Extended Bose–Hubbard model on the breathing pyrochlore lattice at fixed chemical potential: moment bootstrap

Each site of the infinite breathing pyrochlore lattice (up and down tetrahedra share corners) holds any number of bosons, n = b†b. A site has 3 up bonds and 3 down bonds.
H = −Σ_up (b_i†b_j + h.c.) − ½ Σ_down (b_i†b_j + h.c.) + (1/3) Σ_up n_i n_j + (1/6) Σ_down n_i n_j + (5/2) Σ n_i(n_i − 1) − (9/2) Σ n_i.
Bound e, the lowest energy per site over all particle numbers.

Bounds and proved ranges are rounded outwards (lower ends down, upper ends up). Gaps come from the rounded bounds.

For a first lower bound, dropping (b_i − b_j)†(b_i − b_j) ≥ 0 and n_i n_j ≥ 0 from every bond leaves (5/2)n(n − 1) − 9n on each site. For n = 0, 1, 2, … this convex function starts 0, −9, −13, −12, −6, so e ≥ −13.

Trial states give the upper bounds −7.511 from a mean-field product with ⟨n⟩ = 1.59 and |⟨b⟩| = 1.20; −7.641 from a product of clusters of 4 sites.

The bootstrap works with the moments of a large periodic lattice's ground state, which stays a ground state when averaged over the space group, complex conjugation and the global phase. Let 1 be a neighbour of site 0 across an up bond and 2 be a neighbour across a down bond, and average over the choices. Then
e = −(9/2)⟨n⟩ + (5/2)⟨b†²b²⟩ − 3⟨b₀†b₁⟩ − (3/2)⟨b₀†b₂⟩ + ½⟨n₀n₁⟩ + ¼⟨n₀n₂⟩.
Minimizing this under constraints that the ground state obeys gives a lower bound. For any operators O, the matrix ⟨O†O′⟩ is positive (positivity), and ⟨[H, O]⟩ = 0 (stationarity). As no O can lower the energy, the matrix G(O, O′) = ½⟨O†[H, O′] + O′†[H, O]⟩ is positive too (stability). For example,
G(b, b) = (9/2)⟨n⟩ − 5⟨b†²b²⟩ + 3⟨b₀†b₁⟩ + (3/2)⟨b₀†b₂⟩ − ⟨n₀n₁⟩ − ½⟨n₀n₂⟩
G(b†, b†) = −9/2 + 7⟨n⟩ + 5⟨b†²b²⟩ − 3⟨b₀†b₁⟩ − (3/2)⟨b₀†b₂⟩ + ⟨n₀n₁⟩ + ½⟨n₀n₂⟩
G(n, n) = 3⟨b₀†b₁⟩ + (3/2)⟨b₀†b₂⟩
G(b², b²) = 4⟨b†²b²⟩ − 10⟨b†³b³⟩ + 6⟨b₀†²b₀b₁⟩ + 3⟨b₀†²b₀b₂⟩ − 2⟨b₀†²b₁†b₀²b₁⟩ − ⟨b₀†²b₂†b₀²b₂⟩
G(b†b², b†b²) = −½⟨b†²b²⟩ − (21/2)⟨b†³b³⟩ − 5⟨b†⁴b⁴⟩ + 6⟨b₀†²b₀b₁⟩ + 3⟨b₀†²b₀b₂⟩ − ⟨b₀†²b₁†b₀²b₁⟩ − ½⟨b₀†²b₂†b₀²b₂⟩ + 3⟨b₀†³b₀²b₁⟩ + (3/2)⟨b₀†³b₀²b₂⟩ − ⟨b₀†³b₁†b₀³b₁⟩ − ½⟨b₀†³b₂†b₀³b₂⟩
G(b†², b†²) = −8 + 50⟨n⟩ + 56⟨b†²b²⟩ + 10⟨b†³b³⟩ − 12⟨b₀†b₁⟩ − 6⟨b₀†b₂⟩ + 8⟨n₀n₁⟩ + 4⟨n₀n₂⟩ − 6⟨b₀†²b₀b₁⟩ − 3⟨b₀†²b₀b₂⟩ + 2⟨b₀†²b₁†b₀²b₁⟩ + ⟨b₀†²b₂†b₀²b₂⟩
G(b, b†b²) = −½⟨b†²b²⟩ − 5⟨b†³b³⟩ + 3⟨b₀†²b₀b₁⟩ + (3/2)⟨b₀†²b₀b₂⟩ − ⟨b₀†²b₁†b₀²b₁⟩ − ½⟨b₀†²b₂†b₀²b₂⟩

The first rung is positivity for the operators 1, b₀², b₀³, and b, b† and n on site 0 and its 6 neighbours. Later rungs add stationarity and stability, which grow with the moments in use, and these groups of operators with their adjoints (not counting any that the first rung has):
hops (12 operators): b_i†b_j, n_j on bonds at site 0
far (36 operators): b within two steps
cubics (62 operators): b_i, n_i b_i, n_i b_j, b_i†b_j² on the hops' bonds
pairs (25 operators): b_i², b_i b_j there
quartics (37 operators): b_i†²b_i², b_i†²b_i b_j, n_i n_j there
integers: ⟨O†(n₀ − m)(n₀ − m − 1)O′⟩ is positive, for m = 0…3 and O of degree 2 or less
Each dual certificate is checked in interval arithmetic. Its residual is controlled by a priori bounds ⟨b†ᵏbᵏ⟩ ≤ 2.8, 5.1, 7.7, 11, … for k = 1, 2, …, which follow from G(bᵏ, bᵏ) ≥ 0.

Each row keeps the earlier constraints. Where there was a choice, the first column shows the gap that each candidate would leave, and the best was taken. Gaps to −7.641 are relative to the size of the best trial state's hopping energy, which is 6.52.
gap if added | added | moments | largest matrix | e ≥ | gap | seconds (other candidates excluded)
– | first rung | 11 | 8 | −10.174 | 39% | 0.03
– | stationarity and stability | 48 | 8 | −10.174 | 39% | 0.03
hops 6.7%, far 39%, cubics 9.1%, pairs 39%, quartics 37%, integers 36% | hops | 196 | 20 | −8.079 | 6.7% | 0.1
far 6.7%, cubics 4.5%, pairs 4.9%, quartics 3.8%, integers 6.7% | quartics | 423 | 57 | −7.888 | 3.8% | 0.6
far 3.8%, cubics 3.4%, pairs 3.8%, integers 3.7% | cubics | 1266 | 57 | −7.861 | 3.4% | 6
far 2.5%, pairs 3.4%, integers 3.4% | far | 2334 | 57 | −7.804 | 2.5% | 20
pairs 2.5%, integers 2.5% | pairs | 2340 | 57 | −7.804 | 2.5% | 27
– | integers | 2340 | 57 | −7.803 | 2.5% | 27
The last rung has 132 stationarity equations. Its gap is 5.0% without stability, 3.7% without cubics, 3.6% without hops, 3.4% without far, 3.2% without quartics and still 2.5% without any one of integers, pairs or stationarity.

Some optimal moments of the first and last rungs follow. They are uncertified, and quantities at an optimum use their unrounded values. Extremizing a moment on the last rung, with the energy held below the best trial state's, proves a range for it. A dash marks a first-rung moment that isn't in e, or a range that wasn't calculated.
moment | first rung | last rung | proved range
⟨n⟩ | 1.77 | 1.61 | 1.53 to 1.68
⟨b†²b²⟩ | 1.36 | 1.68 | 1.47 to 1.85
⟨b₀†b₁⟩ | 1.77 | 1.48 | 1.36 to 1.55
⟨b₀†b₂⟩ | 1.769 | 1.439 | –
⟨n₀n₁⟩ | 3.130 | 2.472 | –
⟨b†³b³⟩ | – | 1.059 | –
At the last optimum, G(b, b†b²)² ≤ G(b, b) G(b†b², b†b²) reads 1.28² ≤ 1.74 × 3.86. The density is strictly between 1 and 2, which excludes a Mott insulator of integer filling. In all, −7.803 ≤ e ≤ −7.641. Fitted to the last rung's moments, the operator A ≈ b₀ + 0.45n₀b₀ − 0.35 Σ_up b_j − 0.13 Σ_down b_j + 0.013n₀ Σ_up b_j + 0.019n₀ Σ_down b_j − 0.11 Σ_up n_j b_j + 0.037 Σ_down n_j b_j has ⟨A†A⟩ = 0.00024 before rounding, against 1.6 for its first term alone, so its square is a nearly tight constraint.

With stationarity, stability, hops, quartics and cubics added, at other chemical potentials:
coefficient of Σ n | e ≥ | trial state's e | ⟨n⟩
−2 | −4.33 | −4.13 | 1.08 to 1.30
−13/4 | −5.97 | −5.76 | 1.28 to 1.50
−23/4 | −10.01 | −9.77 | 1.69 to 1.90
−7 | −12.40 | −12.14 | 1.89 to 2.10